The one-dimensional soft-Coulomb model of H₄

Four electrons on a continuous line repel by w(r) = 1/√(r² + 2.25), in atomic units. Fixed nuclei of charges 1, 1, 1 and 1 at x = −3.5, −1.5, 1.5 and 3.5 attract each with v(x) = −1/√((x + 3.5)² + 2.25) − 1/√((x + 1.5)² + 2.25) − 1/√((x − 1.5)² + 2.25) − 1/√((x − 3.5)² + 2.25). E is the lowest singlet. Nuclear repulsion is not included.

Bounds, including those on v and orbital energies, are rounded outwards (lower ones down, upper ones up). Gaps come from the printed numbers.

Cutting the line at ±15 with Neumann conditions can only lower E, and v ≥ −0.275 outside. With one, two, three or four electrons out there, their repulsion dropped and the rest bounded as below, the energy is at least −3.255 − 0.275 = −3.530, −2.558 − 2 × 0.275 = −3.108, −1.461 − 3 × 0.275 = −2.286 or −4 × 0.275 = −1.100. So a lower bound for |x| < 15 holds on the whole line, up to −3.530.

At the nuclei, v(1.5) = −1/√27.25 − 1/√11.25 − 2/3 − 1/√6.25 = −1.556 and v(3.5) = −1/√51.25 − 1/√27.25 − 1/√6.25 − 2/3 = −1.398. Inside the cuts, orbitals 1 to 6 have energies of at least −1.461, −1.311, −1.076, −0.861, −0.659, −0.517. Dropping w gives E ≥ −2 × 1.461 − 2 × 1.311 = −5.544.

A preliminary trial state gives E ≤ −3.64. Bazley's inequality w ≥ P[P(w + c)⁻¹P]⁻¹P − c holds for any projection P and shift c > 0. If P keeps the orbital products with energy under the cutoff −3.64 + 6c, all others stay at or above −3.64, and a finite matrix gives the bound. Projected singly, the pairs in the orbitals (1,1,2,2), even or odd under exchange, would trade means for harmonic means:
pair | number | ⟨w⟩ | 1/⟨1/(w + 0.05)⟩ − 0.05
(1,1) even | 1 | 0.435 | 0.378
(1,2) odd | 3 | 0.374 − 0.104 ≈ 0.270 | 0.244
(1,2) even | 1 | 0.374 + 0.104 ≈ 0.478 | 0.432
(2,2) even | 1 | 0.368 | 0.287
First order is about −5.544 + 0.435 + 3 × 0.270 + 0.478 + 0.368 ≈ −3.453. The cutoff −3.34 keeps 327 singlets and gives −3.646. The best trial state's main configurations in the first eight orbitals have these uncertified weights.
orbitals | energy | in that matrix's lowest state | in the best trial state
(1,1,2,2) | −2 × 1.461 − 2 × 1.311 = −5.544 | 0.6358 | 0.6336
(1,2,2,3) | −1.461 − 2 × 1.311 − 1.076 = −5.159 | 0.1626 | 0.1619
(1,1,2,4) | −2 × 1.461 − 1.311 − 0.861 = −5.094 | 0.1400 | 0.1408
(1,1,3,3) | −2 × 1.461 − 2 × 1.076 = −5.074 | 0.0136 | 0.0139
(1,2,2,5) | −1.461 − 2 × 1.311 − 0.659 = −4.742 | 0.0132 | 0.0134
(1,2,3,4) | −1.461 − 1.311 − 1.076 − 0.861 = −4.709 | 0.0095 | 0.0095
(1,1,2,6) | −2 × 1.461 − 1.311 − 0.517 = −4.750 | 0.0084 | 0.0086
all others | – | 0.0169 | 0.0183

Rayleigh–Ritz with walls at ±15 gives upper bounds, and gaps are relative to w's effect, 1.90.
c | cutoff | Neumann states | lower | upper | gap | time
0.05 | −3.34 | 327 | −3.6451 | −3.6427 | 0.13% | 0.13 s
0.2 | −2.44 | 1257 | −3.64359 | −3.64307 | 0.027% | 0.97 s
So −3.64359 ≤ E ≤ −3.64307. Removing electrons in turn (the least spin is lowest, by Lieb–Mattis) leaves H₄⁺ in [−3.25382, −3.25358], costing 0.38925 to 0.39001, then H₄²⁺ in [−2.55757, −2.55756], costing 0.69601 to 0.69626, then H₄³⁺ in [−1.46037, −1.46036], costing 1.09719 to 1.09721.

Moving the four nuclei gives:
spacings | nuclear repulsion | that plus E
1, 2, 1 | 2w(1) + w(2) + 2w(3) + w(4) = 2.3398 | [−1.8477, −1.8463]
1.5, 2.5, 1.5 | 2w(1.5) + w(2.5) + 2w(4) + w(5.5) = 1.9294 | [−1.9735, −1.9724]
2, 3, 2 | 2w(2) + w(3) + 2w(5) + w(7) = 1.620959 | [−2.02264, −2.02211]
2.5, 3.5, 2.5 | 2w(2.5) + w(3.5) + 2w(6) + w(8.5) = 1.3878 | [−2.02687, −2.02587]
3.5, 4.5, 3.5 | 2w(3.5) + w(4.5) + 2w(8) + w(11.5) = 1.0680 | [−1.97994, −1.97905]
So along this path the total has a local minimum between (2, 3, 2) and (3.5, 4.5, 3.5).